Rydberg blockade on a ring of 15, at detuning Δ = 2

15 atoms are numbered around a ring, and neighbours are blockaded. No such pair may be doubly excited. In units of half the Rabi frequency, H = −Σ σˣᵢ − Δk on the allowed configurations, where k counts excited atoms and Δ = 2. Bound the lowest energy E₀.

Bounds, including those on Hψ/ψ, ⟨k⟩ and the cliques' levels, are rounded outwards (lower ones down, upper ones up). Widths come from the printed bounds.

Keeping the blockade only inside the cliques {1,2}, {3,4}, {5,6}, {7,8}, {9}, {10,11}, {12,13}, {14,15} enlarges the space, which can only lower the energy. Each clique is then a superatom whose drive grows as √size, with lowest level −(2 + √(4 + 4×2))/2 > −2.733 and −(2 + √(4 + 4×1))/2 > −2.415, so E₀ ≥ −7×2.733 − 2.415 = −21.546.

Off-diagonal elements are ≤ 0, so E₀ ≥ min Hψ/ψ for any ψ > 0 (Barta). The N(k) configurations with k excitations leave at most F(k) atoms free to be excited. Take ψ = 1.29ᵏ. Then Hψ/ψ (last column) is lowest for an excited set that leaves the most free:
k | N | such a set | its free atoms | F | −k/1.29 − 2k − 1.29F ≥
0 | 1 | {} | {1…15} | 15 | −19.35
1 | 15 | {1} | {3…14} | 12 | −18.26
2 | 90 | {1,3} | {5…14} | 10 | −18.46
3 | 275 | {1,3,5} | {7…14} | 8 | −18.65
4 | 450 | {1,3,5,7} | {9…14} | 6 | −18.85
5 | 378 | {1,3,5,7,9} | {11,12,13,14} | 4 | −19.04
6 | 140 | {1,3,5,7,9,11} | {13,14} | 2 | −19.24
7 | 15 | {1,3,5,7,9,11,13} | {} | 0 | −19.43
So this ψ gives E₀ ≥ −19.43. From above, ψ = 1.6ᵏ weights the rows by N×2.56ᵏ ≈ 1, 38.4, 590, 4614, 19,327, 41,562, 39,406, 10,809. The unrounded weights give ⟨k⟩ ≥ 5.262, so E₀ ≤ −(2 + 2/1.6)⟨k⟩ ≤ −17.10.

Now let ψ be any function of k. Barta gives E₀ ≥ −19.13 if every ratio r(k) = ψ(k+1)/ψ(k) has F(k)r(k) ≤ 19.13 − 2k − k/r(k−1). Rounding each down:
  r(0) = 19.13/15 → 1.275
  r(1) = (19.13 − 2 − 1/1.275)/12 → 1.362
  r(2) = (19.13 − 4 − 2/1.362)/10 → 1.366
  r(3) = (19.13 − 6 − 3/1.366)/8 → 1.366
  r(4) = (19.13 − 8 − 4/1.366)/6 → 1.366
  r(5) = (19.13 − 10 − 5/1.366)/4 → 1.367
  r(6) = (19.13 − 12 − 6/1.367)/2 → 1.37
and finally 19.13 − 14 − 7/1.37 ≈ 0.021 ≥ 0. This is a tridiagonal eigenproblem with squared off-diagonals (k+1)F(k) = 15, 24, 30, 32, 30, 24, 14. Rayleigh's upper bound replaces F(k) by its mean (k+1)N(k+1)/N(k), giving 15, 2²×90/15 ≈ 24.0, 3²×275/90 ≈ 27.5, 4²×450/275 ≈ 26.2, 5²×378/450 ≈ 21.0, 6²×140/378 ≈ 13.3, 7²×15/140 ≈ 5.25.

Barta's and Rayleigh's bounds, each optimized separately, with parameters counted after symmetry and widths relative to the 3.7087 that driving provably gains below −14:
  ψ(k), from the two tridiagonal eigenvalues (7 parameters): [−19.1244, −17.1754], 53%
  × a factor per free atom (8 parameters): [−18.1287, −17.5782], 15%
  eigenvector (all 1364 configurations): [−17.7088, −17.7087]

Eigenvectors also give E₀ ≥ −16.3276 at Δ = 1.75 and −19.1468 at 2.25. By concavity in Δ, the ground state's ⟨k⟩ lies between 4(17.7087 − 16.3276) = 5.5244 and 4(19.1468 − 17.7087) = 5.7524.